Bounds on the spin states of two spin-1 ions bridged by a radical ligand

The cluster has seven orbitals and five electrons, with model parameters in eV:
- ions A and B: orbitals d₁, d₂ and d₃ at ε = −2.2, with d₁ raised by 0.5; U = 4, J = 0.8
- ligand L: orbital π at ε = −0.5; U = 3
Each atom has Σ εᵢnᵢ + U Σ nᵢ↑nᵢ↓, plus Kanamori's (U − 5J/2)nᵢnⱼ − 2J Sᵢ·Sⱼ + J(c†ᵢ↑c†ᵢ↓cⱼ↓cⱼ↑ + h.c.) for each pair of its orbitals. The hopping −t Σσ (c†ᵢσ cⱼσ + h.c.) has t = 0.2 for A(d₁)–L(π) and B(d₁)–L(π).

E(S) is this finite model's lowest energy with total spin S, measured from −6.1 eV, the rounded minimum without hopping. Which spin is lowest, and how much of the Hilbert space does a proof need?

Bounds are rounded outwards (lower ones down, upper ones up, after a tiny safety margin that can shift even round values). Unless stated otherwise, differences and percentages come from the printed numbers, and those marked ≤ are rounded up.

Write n(s) for an atom with n electrons and spin s. The atomic multiplets used below are
- A and B: 2(1) at −2.8; 2(0) at −1.2; 3(3/2) at −1.3; 3(1/2) at 1.1
- L: 0(0) at 0; 1(1/2) at −0.5

Sort the states of spin S into classes by the multiplet on each atom, merging classes that differ by a symmetry of the bond pattern. If a state's parts have lengths xₖ, then ⟨H⟩ ≥ Σ fₖxₖ² − 2Σ τₖₗxₖxₗ, where fₖ is class k's atomic energy and τₖₗ, for l < k, is the norm of the hopping between two classes. So this comparison matrix's lowest eigenvalue bounds E(S) from below. H also conserves the parity of the electron count in each of {A(d₁), L(π), B(d₁)}, A(d₂), A(d₃), B(d₂) and B(d₃), so each parity sector can have its own matrix, and E(S) is at least the least of their bounds. Numerically a lowest state lies in (odd, odd, odd, odd, odd) for S = 1/2, 3/2 and 5/2. There the matrix has six classes for S = 1/2, five classes for S = 3/2 and two classes for S = 5/2.

class | A L B | f | τ to earlier rows, S = 1/2 | τ to earlier rows, S = 3/2 | τ to earlier rows, S = 5/2 | x² at the bound, S = 5/2 | true weight
1 | 2(1) 1(1/2) 2(1) | 0 | – | – | – | 0.981 | 0.981
2 | 2(1) 1(1/2) 2(0) | 1.6 | – | – | no such state | – | –
3 | 3(3/2) 0(0) 2(1) | 2 | 0.231 to 1 | 0.258 to 1 | 0.283 to 1 | 0.019 | 0.019
4 | 2(0) 1(1/2) 2(0) | 3.2 | – | no such state | no such state | – | –
5 | 3(3/2) 0(0) 2(0) | 3.6 | no such state | 0.200 to 2 | no such state | – | –
6 | 3(1/2) 0(0) 2(1) | 4.4 | 0.231 to 1, 0.200 to 2 | 0.258 to 1, 0.200 to 2 | no such state | – | –
7 | 3(1/2) 0(0) 2(0) | 6 | 0.200 to 2, 0.283 to 4 | no such state | no such state | – | –

With their entries unrounded, the matrices' lowest eigenvalues are at least −0.03825, −0.04764 and −0.03924. Next, keep all states below a cut in f. Alone they give an upper bound. Keeping their coupling to the rest, whose own block is replaced by floors from its comparison matrix, gives a lower bound. For S = 5/2 the cuts keep 5, 21 and 21 of 21 states. The last row is a verified diagonalization, and the others took 1.6 s in all.

method | E(1/2) | E(3/2) | E(5/2)
classes by charge alone | ≥ −0.0976 | ≥ −0.0976 | ≥ −0.0396
classes by multiplet | ≥ −0.0383 | ≥ −0.0477 | ≥ −0.0393
classes by multiplet and parity | ≥ −0.0383 | ≥ −0.0477 | ≥ −0.0393
cut at 1 eV | [−0.0382, 0.0001] | [−0.0476, 0.0001] | [−0.0393, 0.0001]
cut at 3 eV | [−0.0323, −0.0263] | [−0.0358, −0.0327] | [−0.0393, −0.0392]
cut at 6 eV | [−0.0323, −0.0322] | [−0.0358, −0.0357] | [−0.0393, −0.0392]
all states | [−0.03226, −0.03225] | [−0.03576, −0.03575] | [−0.03924, −0.03923]

For S = 5/2 the multiplet bound in the sector shown is tight to 10⁻⁶ eV before rounding. The ground state is a sextet, and the quartet is 3.47 to 3.49 meV higher. Given its upper bound, the rows down to the cut at 3 eV already exclude the other spins shown. Comparing the bounds by multiplet and parity with each other would wrongly favour S = 3/2.

With every hopping scaled, the bound by multiplet and parity and a numerical eigenvector give these brackets.

factor | E(1/2) | E(3/2) | E(5/2) | width/|E(5/2)|
0.25 | [−0.00243, −0.00204] | [−0.00303, −0.00227] | [−0.00250, −0.00249] | –
0.5 | [−0.0097, −0.0081] | [−0.0121, −0.0090] | [−0.00996, −0.00995] | ≤0.11%
1.5 | [−0.085, −0.071] | [−0.105, −0.078] | [−0.08628, −0.08627] | ≤0.02%
2 | [−0.148, −0.124] | [−0.182, −0.136] | [−0.14892, −0.14891] | ≤0.01%